A one-dimensional cluster A₂B₂C with contact forces

The real line holds two bosons A of mass 5, two bosons B of mass 1 and one particle C of mass 1. H = Σpᵢ²/2mᵢ + Σgᵢⱼδ(xᵢ − xⱼ) over ten pairs (ħ = 1), where g(AA) = 1, g(AB) = −4, g(AC) = −1, g(BB) = −1 and g(BC) = 1. Is A₂B₂C stable, and where is the bottom E of its spectrum?

Decimal bounds are rounded outwards (lower ones down, upper ones up). Percentages come from the printed bounds.

A pair of reduced mass μ has the cusp exp(−κ|x|), with κ = −μg: κ(AA) = −1 × 5/2 = −5/2, κ(AB) = 4 × 5/6 = 10/3, κ(AC) = 1 × 5/6 = 5/6, κ(BB) = 1 × 1/2 = 1/2 and κ(BC) = −1 × 1/2 = −1/2. So AB is bound at −½ × 10/3 × 4 = −20/3, AC is bound at −½ × 5/6 × 1 = −5/12 and B₂ is bound at −½ × 1/2 × 1 = −1/4.

Hall–Post: the internal kinetic energy is the sum of the pairs' relative ones with weights (mᵢ + mⱼ)/13, and each weight divides that pair's energy. Dropping the AA and BC repulsion leaves E ≥ −4 × (20/3)/(6/13) − 2 × (5/12)/(6/13) − (1/4)/(2/13) = −1469/24 ≥ −61.2084.

Barta: E is at least the least Hψ/ψ of any positive ψ. The product ψ of the ten cusps cancels every δ, and decays in each gap at the rate a = Σκ of the pairs spanning it. With vᵢ = −∂ᵢ ln ψ/mᵢ, the 16 orderings up to reflection have
ordering | a | v | Hψ/ψ = −Σ½mv² | probability, rounded to sum to 1
AABBC | 5, 15, 25/3, 2/3 | −1, −2, 20/3, 23/3, 2/3 | −193/3 | 0.0444
AABCB | 5, 15, 25/3, 20/3 | −1, −2, 20/3, 5/3, 20/3 | −175/3 | 0.0044
AACBB | 5, 15, 37/3, 20/3 | −1, −2, 8/3, 17/3, 20/3 | −163/3 | 0.0030
ABABC | 5, 5, 25/3, 2/3 | −1, 0, −2/3, 23/3, 2/3 | −299/9 | 0.1333
ABACB | 5, 5, 25/3, 20/3 | −1, 0, −2/3, 5/3, 20/3 | −245/9 | 0.0133
ABBAC | 5, 5, 4, 2/3 | −1, 0, 1, 2/3, 2/3 | −13/3 | 0.2776
ABBCA | 5, 5, 4, 5 | −1, 0, 1, −1, 1 | −6 | 0.0370
ABCAB | 5, 5, 5, 20/3 | −1, 0, 0, −1/3, 20/3 | −25 | 0.0222
ABCBA | 5, 5, 5, 5 | −1, 0, 0, 0, 1 | −5 | 0.0148
ACABB | 5, 4, 37/3, 20/3 | −1, 1, −5/3, 17/3, 20/3 | −434/9 | 0.0113
ACBAB | 5, 4, 5, 20/3 | −1, 1, −1, −1/3, 20/3 | −26 | 0.0278
BAABC | 20/3, 5, 25/3, 2/3 | −20/3, 1/3, −2/3, 23/3, 2/3 | −479/9 | 0.1000
BAACB | 20/3, 5, 25/3, 20/3 | −20/3, 1/3, −2/3, 5/3, 20/3 | −425/9 | 0.0100
BABAC | 20/3, 5, 4, 2/3 | −20/3, 1/3, 1, 2/3, 2/3 | −73/3 | 0.2082
BACAB | 20/3, 5, 5, 20/3 | −20/3, 1/3, 0, −1/3, 20/3 | −45 | 0.0083
BBAAC | 20/3, 37/3, 4, 2/3 | −20/3, −17/3, 5/3, 2/3, 2/3 | −419/9 | 0.0844
The least value, in AABBC, proves E ≥ −193/3 ≥ −64.3334. The probabilities go as 1/Πa, halved for ABCBA and BACAB with no separate mirror image, and averaging with their unrounded values gives E ≤ −26.5507.

The v need not be a gradient. Squaring ∂ᵢ + mᵢvᵢ proves E ≥ −max Σ½mv² whenever the separation speeds of two neighbours, before and after their exchange, add up to at least −2g: −2 for AA, 8 for AB, 2 for AC, 2 for BB and −2 for BC. The optimum rounds to this, with v reversed and negated in mirror images.
ordering | v | Σ½mv²
AABBC | −0.58, −1.58, 4.9, 5.9, 0.06 | 36.4938
AABCB | −0.67, −1.67, 5.47, 1.21, 5.05 | 36.53825
AACBB | −0.73, −1.73, 2.24, 4.5, 5.5 | 36.5733
ABABC | −2.16, −0.6, 0.92, 6.72, 0.1 | 36.5442
ABACB | −1.9, −0.7, 0.16, 2.37, 6.99 | 36.5725
ABBAC | −2.71, −0.52, 0.48, 2.68, 0.22 | 36.59085
ABBCA | −2.54, −0.02, 0.98, −1.75, 2.71 | 36.5009
ABCAB | −2.19, −0.22, 0.92, 0.71, 6.75 | 36.47915
ABCBA | −2.69, −0.73, 0, 0.73, 2.69 | 36.7134
ACABB | −1.42, 1.05, −0.92, 4.85, 5.85 | 36.58075
ACBAB | −2.2, 1.76, −1.38, 0.85, 6.33 | 36.4417
BAABC | −5.95, 0.49, −0.51, 5.94, 0.06 | 36.59535
BAACB | −6.34, 0.46, −0.54, 1.44, 5.32 | 36.5438
BABAC | −6.75, −0.94, 0.58, 2.13, 0.17 | 36.51515
BACAB | −6.05, −0.02, 0, 0.02, 6.05 | 36.6045
BBAAC | −5.91, −4.91, 1.57, 0.57, 0.1 | 36.4976
In BAABC, for instance, BA has 6.44 + 1.56 = 8 with ABABC, AA has 2 × (−1) = −2, AB has 6.45 + 1.55 = 8 with BABAC and BC has −5.88 + 3.88 = −2 with BAACB. Hence E ≥ −36.7134.

For an upper bound, let the rate in a gap depend freely on the two groups that it separates: a = 7.9 for A–AB₂C, 6.5 for B–A₂BC, 0.01 for C–A₂B₂, 12.2 for A₂–B₂C, 8.2 for AB–ABC, 7.9 for AC–AB₂, 12.2 for B₂–A₂C and 6.5 for BC–A₂B.
ordering | probability, rounded to sum to 1 | v | Σ½mv² | contacts Σga
AABBC | 0.1246 | −1.58, −0.86, 5.7, 6.49, 0.01 | 45.40 | 7.9 − 48.8 − 6.5 + 0.01 = −47.39
AABCB | 0.0002 | −1.58, −0.86, 5.7, 0, 6.5 | 45.46 | 7.9 − 48.8 + 6.5 + 6.5 = −27.9
AACBB | 0.0001 | −1.58, −0.86, 0, 5.7, 6.5 | 45.46 | 7.9 − 12.2 + 12.2 − 6.5 = 1.4
ABABC | 0.1854 | −1.58, −0.3, 0.34, 6.49, 0.01 | 27.64 | −31.6 − 32.8 − 26 + 0.01 = −90.39
ABACB | 0.0003 | −1.58, −0.3, 0.34, 0, 6.5 | 27.70 | −31.6 − 32.8 − 6.5 + 6.5 = −64.4
ABBAC | 0.1526 | −1.58, −0.3, 0.3, 1.578, 0.01 | 12.56 | −31.6 − 8.2 − 31.6 − 0.01 = −71.41
ABBCA | 0.0002 | −1.58, −0.3, 0.3, 0, 1.58 | 12.57 | −31.6 − 8.2 + 7.9 − 7.9 = −39.8
ABCAB | 0.0002 | −1.58, −0.3, 0, 0.34, 6.5 | 27.70 | −31.6 + 8.2 − 8.2 − 26 = −57.6
ABCBA | 0.0001 | −1.58, −0.3, 0, 0.3, 1.58 | 12.57 | −31.6 + 8.2 + 8.2 − 31.6 = −46.8
ACABB | 0.0002 | −1.58, 0, −0.86, 5.7, 6.5 | 45.46 | −7.9 − 7.9 − 48.8 − 6.5 = −71.1
ACBAB | 0.0002 | −1.58, 0, −0.3, 0.34, 6.5 | 27.70 | −7.9 + 7.9 − 32.8 − 26 = −58.8
BAABC | 0.2254 | −6.5, −0.34, 0.34, 6.49, 0.01 | 42.76 | −26 + 8.2 − 26 + 0.01 = −43.79
BAACB | 0.0004 | −6.5, −0.34, 0.34, 0, 6.5 | 42.83 | −26 + 8.2 − 6.5 + 6.5 = −17.8
BABAC | 0.1854 | −6.5, −0.34, 0.3, 1.578, 0.01 | 27.68 | −26 − 32.8 − 31.6 − 0.01 = −90.41
BACAB | 0.0001 | −6.5, −0.34, 0, 0.34, 6.5 | 42.83 | −26 − 8.2 − 8.2 − 26 = −68.4
BBAAC | 0.1246 | −6.5, −5.7, 0.86, 1.578, 0.01 | 45.44 | −6.5 − 48.8 + 7.9 − 0.01 = −47.41
The unrounded entries give E ≤ −32.9948, and sums of 3, 8 and 24 such functions, with identical particles told apart and then symmetrized, give −33.6935, −33.9266 and −34.0097 (2.4 s).

Against E ≤ −34.0097, relative gaps are 80% for Hall–Post, 89% for Barta and 7.4% for the unrounded v, whose bound is −36.5418 (20 ms). Dropping the AA repulsion lowers that to −39.347. Dropping the BC repulsion lowers that to −37.867.

The same bound on the fragments gives thresholds of at least −36.5346 for C + A₂B₂, at least −16.3616 for B + A₂BC, at least −16.0590 for BC + A₂B, at least −15.7106 for AC + AB₂, at least −15.2939 for A + AB₂C, at least −13.3550 for AB + ABC, at least −1.2537 for B₂ + A₂C and at least −0.2500 for A₂ + B₂C. The upper bound is not below the value for C + A₂B₂, so stability is left open.